Temple and Lehmann bounds for a harmonic trap with a Gaussian dimple in the s wave

In the continuum in three dimensions, H = −½∇² + V(r) (ħ = 1, unit mass), with V(r) = r²/2 − e^(−2r²). Bound the lowest level E with ℓ = 0, using N-term polynomials in r times r e^(−1.5r) or in r² times r e^(−0.6r²) as reduced radial functions. Errors are relative to the kinetic energy.

Bounds are rounded outwards (lower ones down, upper ones up), and Temple's parameter ρ is rounded down. Errors and the gap come from the printed numbers.

Temple's bound, E ≥ ⟨H⟩ − σ²/(ρ − ⟨H⟩) with σ² = ⟨H²⟩ − ⟨H⟩², follows from (H − E)(H − ρ) ≥ 0. It needs a ρ above ⟨H⟩ and no higher than the rest of this sector's spectrum. Interval arithmetic shows V ≥ 10.714 − 0.00190632/sinh²(0.26r) − 11.310832 sech²(0.26r). That Pöschl–Teller potential, a constant plus ½[α²s(s − 1)/sinh²(αr) − α²b(b + 1) sech²(αr)] with α = 0.26, s = 0.94 and b = 17.8, adds ½[−α²(b − s − 2n)²] to that constant for n nodes. It therefore has its second level at 10.714 + ½[−(0.26·14.86)²] ≈ 3.250, so take ρ = 3.2. For reference, node counting gives 1.2890531 < E < 1.2890532, with a kinetic energy near 0.865. The tables give the N-term Ritz upper bound, that state's variance and Temple bound, and Lehmann's lower bound. Brackets give errors from the middle of the node count's interval.

For u = r e^(−1.5r), Hu/u = 1.5/r − 1.125 + 0.5r² − e^(−2r²). ⟨1/r⟩ = 3/2 = 1.5, ⟨r²⟩ = 4/3 ≈ 1.33333 and ⟨e^(−2r²)⟩ ≈ 0.297676, so ⟨H⟩ ≈ 1.49399. The square is 2.25/r² − 3.375/r + 1.265625 + 1.5r − 1.125r² + 0.25r⁴ − 3e^(−2r²)/r + 2.25e^(−2r²) − r²e^(−2r²) + e^(−4r²), so ⟨H²⟩ ≈ 10.1250 − 5.0625 + 1.2656 + 1.5000 − 1.5000 + 1.1111 − 2.2910 + 0.6698 − 0.1043 + 0.1727 ≈ 5.886 and σ² ≈ 3.654. Temple subtracts 3.654/1.706 ≈ 2.142.
With u normalized and ru added, the matrices of 1, H and H² are S ≈ [[1, 1], [1, 1.33333]], H ≈ [[1.49399, 1.32753], [1.32753, 2.6179]] and G ≈ [[5.88634, 0.256641], [0.256641, 8.7803]]. From the unrounded entries, Ritz's equation is λ² − 5.86451λ + 6.44638 ≈ 0. Lehmann's bound, the best Temple bound in the span, is the root below ρ of det(G − ρH − λ(H − ρS)), here λ² − 25.1794λ + 22.3352 ≈ 0.
N | Ritz | its σ² | its Temple bound | Lehmann
1 | 1.494 (24%) | 3.65 | −0.65 (224%) | −0.65 (224%)
2 | 1.466 (20%) | 2.18 | 0.20 (126%) | 0.920 (43%)
3 | 1.315 (3.0%) | 0.205 | 1.206 (9.6%) | 1.248 (4.7%)
4 | 1.2957 (0.77%) | 0.280 | 1.148 (16%) | 1.259 (3.5%)
6 | 1.2903 (0.14%) | 0.0253 | 1.277 (1.4%) | 1.2852 (0.45%)
8 | 1.28931 (0.030%) | 0.00920 | 1.2844 (0.54%) | 1.2878 (0.14%)
At N = 8 (1.2 s), the Ritz state's innermost 1% of probability carries 61% of σ², and its outermost 1% carries 24%.

For u = r e^(−0.6r²), Hu/u = 1.8 − 0.22r² − e^(−2r²). ⟨r²⟩ = 5/4 = 1.25 and ⟨e^(−2r²)⟩ = 3√6/32 ≈ 0.229640, so ⟨H⟩ ≈ 1.29536. The square is 3.24 − 0.792r² + 0.0484r⁴ − 3.6e^(−2r²) + 0.44r²e^(−2r²) + e^(−4r²), so ⟨H²⟩ ≈ 3.24000 − 0.99000 + 0.12604 − 0.82670 + 0.04736 + 0.11086 ≈ 1.70756 and σ² ≈ 0.02960. Temple subtracts 0.02960/1.905 ≈ 0.01554.
Adding r²u gives S ≈ [[1, 1.25], [1.25, 2.60417]], H ≈ [[1.29536, 1.56944], [1.56944, 5.4324]] and G ≈ [[1.70756, 1.91716], [1.91716, 14.2124]]. From the unrounded entries, Ritz's equation is λ² − 4.686846λ + 4.390819 ≈ 0. Lehmann's is λ² − 5.184888λ + 4.997863 ≈ 0.
N | Ritz | its σ² | its Temple bound | Lehmann
1 | 1.2954 (0.73%) | 0.0296 | 1.2798 (1.1%) | 1.2798 (1.1%)
2 | 1.29423 (0.60%) | 0.0280 | 1.2795 (1.1%) | 1.2798 (1.1%)
3 | 1.2902 (0.13%) | 0.00970 | 1.2851 (0.46%) | 1.2856 (0.40%)
4 | 1.28951 (0.053%) | 0.00487 | 1.2869 (0.25%) | 1.2870 (0.24%)
6 | 1.289119 (0.0076%) | 0.00100 | 1.28859 (0.054%) | 1.28860 (0.052%)
8 | 1.2890634 (0.0012%) | 0.000206 | 1.288955 (0.011%) | 1.288956 (0.011%)
At N = 8 (60 ms), the Ritz state's innermost 1% of probability carries 12% of σ², and its outermost 1% carries 21%. The node count's ρ = 3.35 would take Lehmann's bound to 1.288997 (0.0065%).

With ρ = 3.2, the tables give at best 1.288956 ≤ E ≤ 1.2890634, a gap of 0.012%.